Sums of squares for a spin-½ chain with XZX, YZY, X and Z terms

Each site n ∈ ℤ has a spin ½, with Pauli matrices Xₙ, Yₙ, Zₙ, and

H = Σₙ [−XₙZₙ₊₁Xₙ₊₂ + 0.75 YₙZₙ₊₁Yₙ₊₂ − 1.5 Xₙ + 1.5 Zₙ].

Bound the ground-state energy per site, e, by writing H as a constant plus squares.

Bounds are rounded outwards (lower ones down, upper ones up). Gaps come from the printed numbers.

Term by term, e ≥ −4.75. Anticommuting terms do better: (0.75Y₁Z₂Y₃ − 1.5X₁ + 1.5Z₁)² = 5.0625, which leaves −X₁Z₂X₃, so e ≥ −2.25 − 1 = −3.25.

A square A†A has a nonnegative mean, and a Pauli string's lies in [−1, 1]. Write ≃ for equality once summed over translates.
A = 8 − 4X₃ + 4Z₃ − 4X₁Z₂X₃ + 3Y₃Z₄Y₅ has A†A = 121 − 64X₃ + 64Z₃ + 32X₁Z₂ − 64X₁Z₂X₃ + 48Y₃Z₄Y₅ ≃ 121 − 64X₁ + 64Z₁ + 32X₁Z₂ − 64X₁Z₂X₃ + 48Y₁Z₂Y₃.
B = 1 − X₁ + Z₂ − X₁Z₂ has B†B = 4 − 4X₁ + 4Z₂ − 4X₁Z₂ ≃ 4 − 4X₁ + 4Z₁ − 4X₁Z₂.
The summand of H is then ≃ 0.015625 A†A + 0.125 B†B − 2.390625, so e ≥ −2.390625.

Matrix-product states of bond dimension χ give e ≤ −1.987 (χ = 2), −2.145 (χ = 4) and −2.146 (χ = 8 to 32). From its unrounded means, the best has ⟨A†A⟩ = 11.45 and ⟨B†B⟩ = 0.52. With their weights these contribute 0.179 + 0.065 = 0.244, which up to rounding is its excess over −2.390625. The best product state found has −1.834, which puts the correlation energy at about 0.312. Gaps to −2.146 below are fractions of that.

A semidefinite program finds the best squares built from all strings, of limited length, in a window of sites, with leftover terms of H bounded by their size:

most factors | most sites spanned | window | strings | e ≥ | gap | time
1 | 1 | 4 | 13 | −3.872 | 553% | 0.01 s
1 | 1 | 12 | 37 | −3.872 | 553% | 0.02 s
2 | 2 | 4 | 40 | −2.457 | 99.7% | 0.02 s
2 | 2 | 10 | 112 | −2.262 | 37% | 0.3 s
2 | 3 | 6 | 100 | −2.182 | 12% | 0.2 s
3 | 3 | 4 | 112 | −2.429 | 91% | 0.1 s
3 | 3 | 6 | 208 | −2.167 | 6.7% | 2 s
2 | 3 | 10 | 184 | −2.167 | 6.7% | 2 s

So −2.167 ≤ e ≤ −2.146. The lower bound comes from the row (3, 3, 6), by a separate certificate that is not printed. The row (2, 3, 6) falls from −2.182 to −2.195 when the squares may not use Yₙ anywhere, −2.193 without Xₙ, −2.190 without Zₙ, −2.187 without ZₙZₙ₊₁, −2.186 without ZₙYₙ₊₁, −2.186 without YₙZₙ₊₁, −2.185 without XₙZₙ₊₁ and −2.185 without ZₙXₙ₊₁. Other strings, which it uses no more than these, were not tested.

uncertified mean | best row's optimum | trial state
XₙZₙ₊₁Xₙ₊₂ | 0.294 | 0.254
YₙZₙ₊₁Yₙ₊₂ | −0.401 | −0.354
Xₙ | 0.319 | 0.314
Zₙ | −0.728 | −0.771
XₙZₙ₊₁ | −0.179 | −0.215